8 to 45 fermions held together by a Coulomb-plus-linear potential

N identical fermions move in the three-dimensional continuum at zero total momentum, with H = Σpᵢ²/2m + Σv(rᵢⱼ) over all pairs and v(r) = r − 0.5/r. Units are ħ = m = 1. They have three spin states. Bound the bottom E of the spectrum when these hold 3 + 3 + 2, 5 + 5 + 4, 6 + 6 + 5 or 15 + 15 + 15 particles.

Bounds are rounded outwards (lower ones down, upper ones up), with each boson energy in the summary rounded up. Gaps come from the printed numbers.

Pairs. At zero total momentum H is the sum over pairs of ap² + v with a = 2/N (Hall–Post), so an even pair is above that operator's lowest even level, and an odd pair above its lowest odd one. Even pairs outnumber odd ones by at most Σ(column − row) over the Young diagram whose columns are the spin populations.
Stars. H is also half the sum, over each choice of a central particle, of the others moving independently around it in ap² + v with a = 1/(N − 1) (Lévy-Leblond). They must fill its levels by Pauli's rule. Let Fₙ be the sum of the lowest n states; labels such as 1p count the levels within a partial wave. A spin state with n particles then contributes [(N − n)Fₙ + nFₙ₋₁]/2.
Upper bounds come from determinants of oscillator orbitals, the lowest being exp(−r²/2s), filled in the order x, y, z, xx, xy, xz, yy, …. With Q quanta, their internal kinetic energy is (Q + (3/2)(N − 1))/2s, and their potential energy is a sum of Talmi integrals Iₖ, the means of v in the densities r²ᵏ exp(−r²/2s). As v is concave in r², any tangent α + λr² lies above it, and that solvable problem bounds E from the same side (envelope theory).

N = 3 + 3 + 2. At a = 1/4 the even and odd levels are at least 0.701 and 1.687. The diagram gives 0, so at least 14 of the 28 pairs are odd, and E ≥ 14 × 0.701 + 14 × 1.687 ≥ 33.43. At a = 1/7 the lowest states are at or above 0.220 (1s) and 1.224 (1p ×3), so E ≥ 5 F₃ + 6 F₂ + F₁ = 5 × 2.668 + 6 × 1.444 + 1 × 0.220 ≥ 22.22. The determinant has Q = 5 and ⟨H⟩ = 7.75/s + 12I₀ + 12I₁ + 4I₂. At s = 0.33, I₀, I₁, … ≈ 0.222230, 0.759287, 1.09634, so ⟨H⟩ ≈ 23.485 + 16.164 and E ≤ 39.65. The tangent at r = 1.22 has α ≈ −0.004754 and λ ≈ 0.5475, so E ≤ 28α + 15.5√(16λ) ≤ 45.75.

N = 5 + 5 + 4. At a = 1/7 the even and odd levels are at least 0.220 and 1.224. The diagram gives −13, so at least 52 of the 91 pairs are odd, and E ≥ 39 × 0.220 + 52 × 1.224 ≥ 72.2. At a = 1/13 the lowest states are at or above −0.404 (1s), 0.743 (1p ×3) and 0.956 (2s), so E ≥ 9 F₅ + 10 F₄ + 2 F₃ = 9 × 2.781 + 10 × 1.825 + 2 × 1.082 ≥ 45.4. The determinant has Q = 13 and ⟨H⟩ = 16.25/s + (1833/64)I₀ + (715/16)I₁ + (267/32)I₂ + (123/16)I₃ + (105/64)I₄. At s = 0.222, I₀, I₁, … ≈ −0.09483, 0.4380, 0.7514, 0.9878, 1.184, so ⟨H⟩ ≈ 73.2 + 32.7 and E ≤ 105.9. The tangent at r = 1.08 has α ≈ −0.1544 and λ ≈ 0.6614, so E ≤ 91α + 32.5√(28λ) ≤ 125.9.

N = 6 + 6 + 5. At a = 2/17 the even and odd levels are at least 0.039 and 1.071. The diagram gives −24, so at least 80 of the 136 pairs are odd, and E ≥ 56 × 0.039 + 80 × 1.071 ≥ 87.8. At a = 1/16 the lowest states are at or above −0.658 (1s), 0.583 (1p ×3), 0.769 (2s) and 1.154 (1d ×5), so E ≥ 11 F₆ + 12 F₅ + 2.5 F₄ = 11 × 3.014 + 12 × 1.860 + 2.5 × 1.091 ≥ 58.2. The determinant has Q = 19 and ⟨H⟩ = 21.5/s + (2447/64)I₀ + (1033/16)I₁ + (321/32)I₂ + (253/16)I₃ + (471/64)I₄. At s = 0.198, I₀, I₁, … ≈ −0.1865, 0.3491, 0.6580, 0.8886, 1.078, so ⟨H⟩ ≈ 108.6 + 44.0 and E ≤ 152.6. The tangent at r = 1.05 has α ≈ −0.1893 and λ ≈ 0.6921, so E ≤ 136α + 43√(34λ) ≤ 182.9.

N = 15 + 15 + 15. At a = 2/45 the even and odd levels are at least −1.154 and 0.313. The diagram gives −270, so at least 630 of the 990 pairs are odd, and E ≥ 360 × (−1.154) + 630 × 0.313 ≥ −219. At a = 1/44 the lowest states are at or above −2.616 (1s), −0.288 (1p ×3), −0.203 (2s), 0.389 (1d ×5), 0.517 (2p ×3), 0.597 (3s) and 0.800 (1f ×7), so E ≥ 45 F₁₅ + 22.5 F₁₄ = 45 × 1.210 + 22.5 × 0.410 ≥ 63. The determinant has Q = 90 and ⟨H⟩ = 78/s + ⟨V⟩. At s = 0.101, ⟨H⟩ ≈ 772.3 + 15.0 and E ≤ 788. The tangent at r = 0.878 has α ≈ −0.4152 and λ ≈ 0.9388, so E ≤ 990α + 156√(90λ) ≤ 1023.

Summary. The first bound puts every pair in the even level. The gap is between the best lower bound and the upper one, relative to the trial state's kinetic energy.
N | no Pauli rule | parity | stars | upper bound | gap
3 + 3 + 2 | 19.62 | 33.43 | 22.22 | 39.65 | 26% (parity)
5 + 5 + 4 | 20.0 | 72.2 | 45.4 | 105.9 | 46% (parity)
6 + 6 + 5 | 5.3 | 87.8 | 58.2 | 152.6 | 60% (parity)
15 + 15 + 15 | −1143 | −219 | 63 | 788 | 94% (stars)
Subtracting the energy of a Gaussian state of as many bosons proves that antisymmetry costs at least 33.43 − 20.96 = 12.47 for N = 8, 72.2 − 26.7 = 45.5 for N = 14, 87.8 − 17.1 = 70.7 for N = 17 and 63 + 929 = 992 for N = 45.